Testing a trial state with one node for a three-term power-law potential in three dimensions

(a) A particle in three dimensions has H = −∇² + V with V = r⁴/4 + 4r² + 2/r² (ħ²/2m = 1). E₀ < E₁ < … are its levels among radial states. Here ∇²ψ = ψ″ + 2ψ′/r, with weight r². The state ψ = (r² − 5/4)φ with φ = r e^(−r²) has as many nodes as the eigenfunction of E₁, and mean energy C. Prove or refute the claim E₁ ≤ C.
(b) A particle in three dimensions has H = −∇² + V with V = r⁴/4 + 4r² + 4/r² (ħ²/2m = 1). E₀ < E₁ < … are its levels with angular momentum ℓ = 1. Writing ψ = rYf(r), with Y a spherical harmonic, makes f a radial function in 5 dimensions, with ∇²f = f″ + 4f′/r and weight r⁴. The state f = (r² − 5/3)φ with φ = r e^(−r²) has as many nodes as the eigenfunction of E₁, and mean energy C. Prove or refute the claim E₁ ≤ C.

Bounds are rounded outwards (lower ones down, upper ones up), and C is rounded towards E₁. Gaps and percentages come from the rounded numbers as printed.

(a) The variational principle covers the trial state only if it is orthogonal to the exact lowest state. Here ψ′/φ = −2r³ + 11r/2 − 5/(4r). Averaging over the normalized φ², ⟨rⁿ⁺²⟩/⟨rⁿ⟩ = (n + 5)/4, so ⟨1/r²⟩ = 4/3, ⟨r²⟩ = 5/4, ⟨r⁴⟩ = 35/16, ⟨r⁶⟩ = 315/64 and ⟨r⁸⟩ = 3465/256. Then
  norm = ⟨r⁴ − 5r²/2 + 25/16⟩ = 35/16 − 25/8 + 25/16 = 5/8
  kinetic = ⟨4r⁶ − 22r⁴ + 141r²/4 − 55/4 + 25/(16r²)⟩ = 315/16 − 385/8 + 705/16 − 55/4 + 25/12 = 95/24
  potential = ⟨r⁸/4 + 27r⁶/8 − 615r⁴/64 + 33r²/4 − 5 + 25/(8r²)⟩ = 3465/1024 + 8505/512 − 21525/1024 + 165/16 − 5 + 25/6 = 12985/1536
so C = (95/24 + 12985/1536)/(5/8) = 1271/64 > 19.859.

The isotonic potential V₀ = 81r²/16 + 2/r² has levels eₙ = (9/4)(4n + 5). Since
  V − V₀ + 7/6 = r⁴/4 − 17r²/16 + 7/6 = (1/4)(r² − 17/8)² + 29/768 ≥ 0
min–max gives E₁ ≥ 81/4 − 7/6 = 229/12.

A second Ritz value is always an upper bound. Take φ = r e^(−7r²/6) and the orthogonal χ = (r² − 15/14)φ. Matrix elements are taken as (g, Hh) = ∫(g′h′ + Vgh). Averaging over the normalized φ², ⟨rⁿ⁺²⟩/⟨rⁿ⟩ = 3(n + 5)/14, so ⟨1/r²⟩ = 14/9, ⟨r²⟩ = 15/14, ⟨r⁴⟩ = 45/28, ⟨r⁶⟩ = 1215/392 and ⟨r⁸⟩ = 40095/5488. Then
  (φ, Hφ) = ⟨r⁴/4 + 85r²/9 − 14/3 + 3/r²⟩ = 45/112 + 425/42 − 14/3 + 14/3 = 505/48
  (φ, Hχ) = ⟨r⁶/4 + 4625r⁴/504 − 817r²/42 + 10 − 45/(14r²)⟩ = 1215/1568 + 23125/1568 − 4085/196 + 10 − 5 = −125/392
  (χ, Hχ) = ⟨r⁸/4 + 2245r⁶/252 − 79853r⁴/2352 + 8201r²/196 − 225/14 + 675/(196r²)⟩ = 40095/21952 + 303075/10976 − 1197795/21952 + 123015/2744 − 225/14 + 75/14 = 98685/10976
  ‖χ‖² = ⟨r⁴ − 15r²/7 + 225/196⟩ = 45/28 − 225/98 + 225/196 = 45/98
The Ritz values solve (E − 505/48)(E − 2193/112) = 3125/14112, so E₀ ≤ 5057/336 − √((761/168)² + 3125/14112) < 10.497 and E₁ ≤ 5057/336 + √((761/168)² + 3125/14112) < 19.605. That is less than C, so the claim is true here.

So 19.083 ≤ E₁ ≤ 19.605, a gap of 5.7% of the spacing E₁ − E₀ (9.09). Numerically (uncertified) E₁ ≈ 19.5842. On the same scale the lower bound misses it by 5.5%, and the upper by 0.23%.

(b) Here f′/φ = −2r³ + 19r/3 − 5/(3r). Averaging over the normalized φ², ⟨rⁿ⁺²⟩/⟨rⁿ⟩ = (n + 7)/4, so ⟨1/r²⟩ = 4/5, ⟨r²⟩ = 7/4, ⟨r⁴⟩ = 63/16, ⟨r⁶⟩ = 693/64 and ⟨r⁸⟩ = 9009/256. Then
  norm = ⟨r⁴ − 10r²/3 + 25/9⟩ = 63/16 − 35/6 + 25/9 = 127/144
  kinetic = ⟨4r⁶ − 76r⁴/3 + 421r²/9 − 190/9 + 25/(9r²)⟩ = 693/16 − 399/4 + 2947/36 − 190/9 + 20/9 = 941/144
  potential = ⟨r⁸/4 + 19r⁶/6 − 455r⁴/36 + 136r²/9 − 40/3 + 100/(9r²)⟩ = 9009/1024 + 4389/128 − 3185/64 + 238/9 − 40/3 + 80/9 = 15689/1024
so C = (941/144 + 15689/1024)/(127/144) = 201425/8128 > 24.781.

The isotonic potential V₀ = 49r²/9 + 4/r² has levels eₙ = (7/3)(4n + 7). Since
  V − V₀ + 169/81 = r⁴/4 − 13r²/9 + 169/81 = (1/4)(r² − 26/9)² ≥ 0
min–max gives E₁ ≥ 77/3 − 169/81 = 1910/81.

Take φ = r e^(−7r²/6) and the orthogonal χ = (r² − 3/2)φ. Averaging over the normalized φ², ⟨rⁿ⁺²⟩/⟨rⁿ⟩ = 3(n + 7)/14, so ⟨1/r²⟩ = 14/15, ⟨r²⟩ = 3/2, ⟨r⁴⟩ = 81/28, ⟨r⁶⟩ = 2673/392 and ⟨r⁸⟩ = 104247/5488. Then
  (φ, Hφ) = ⟨r⁴/4 + 85r²/9 − 14/3 + 5/r²⟩ = 81/112 + 85/6 − 14/3 + 14/3 = 5003/336
  (φ, Hχ) = ⟨r⁶/4 + 653r⁴/72 − 47r²/2 + 14 − 15/(2r²)⟩ = 2673/1568 + 5877/224 − 141/4 + 14 − 7 = −121/392
  (χ, Hχ) = ⟨r⁸/4 + 313r⁶/36 − 2005r⁴/48 + 249r²/4 − 63/2 + 45/(4r²)⟩ = 104247/21952 + 92961/1568 − 54135/448 + 747/8 − 63/2 + 21/2 = 170931/10976
  ‖χ‖² = ⟨r⁴ − 3r² + 9/4⟩ = 81/28 − 9/2 + 9/4 = 9/14
The Ritz values solve (E − 5003/336)(E − 56977/2352) = 14641/98784, so E₀ ≤ 15333/784 − √((5489/1176)² + 14641/98784) < 14.875 and E₁ ≤ 15333/784 + √((5489/1176)² + 14641/98784) < 24.241. That is less than C, so the claim is true here.

So 23.580 ≤ E₁ ≤ 24.241, a gap of 7.1% of the spacing E₁ − E₀ (9.35). Numerically (uncertified) E₁ ≈ 24.2244. On the same scale the lower bound misses it by 6.9%, and the upper by 0.18%.